Testing whether energies add for a quadratic-plus-quartic potential on the line

A particle on the line has H = −d²/dx² + V with V = 4x⁴ + x² (ħ²/2m = 1). E₀ is its lowest energy. The ground state has no node, so work among even states. By symmetry all formulas are written for x > 0. Let e₁ and e₂ be the corresponding energies with V replaced by V₁ = 4x⁴ and by V₂ = x². Prove or refute the claim E₀ ≥ e₁ + e₂.

Adding the two Hamiltonians counts the kinetic energy twice, so the claim is not automatic. For real W(x), integrating ‖ψ′ + Wψ‖² by parts gives H = A†A + U, with A = d/dx + W and U = V + W′ − W² (W(0) = 0 leaves no boundary term). As A†A ≥ 0, H ≥ inf U, and a number lies under U if the difference can be written with no negative term.

For V₁. With W = bx² + ax, U = (4 − b²)x⁴ − 2abx³ − a²x² + 2bx + a, and inf U is largest near a = 1.50 and b = 0.707. For W = 3x²/4 + 3x/2,
  W′ = 3x/2 + 3/2 and W² = 9x⁴/16 + 9x³/4 + 9x²/4
  U = 55x⁴/16 − 9x³/4 − 9x²/4 + 3x/2 + 3/2
  U − 29/20 = 55x⁴/16 − 9x³/4 − 9x²/4 + 3x/2 + 1/20 = x(x − 3/4)²(55x/16 + 93/32) + (45/256)(x − 23/60)² + 99/4096 ≥ 0
so e₁ ≥ 29/20 = 1.45.

For V₂. With W = ax, U = (1 − a²)x² + a, and inf U is largest near a = 1.00. For W = x,
  W′ = 1 and W² = x²
  U = 1
so e₂ ≥ 1.

For V. The state ψ = e^(−ax²/2) has ⟨xⁿ⁺²⟩/⟨xⁿ⟩ = (n + 1)/(2a), and kinetic energy a/2. So ⟨H⟩ = a/2 + 3/a² + 1/(2a), which has a minimum near a = 2.43, and a = 5/2 gives E₀ ≤ 5/4 + 12/25 + 1/5 = 193/100 = 1.93.

So E₀ ≤ 1.93 < 2.45 ≤ e₁ + e₂, and the claim is false. Numerically (uncertified) e₁ ≈ 1.683, e₂ ≈ 1.000 and E₀ ≈ 1.903, so the sum is off by 41% of the zero-point energy.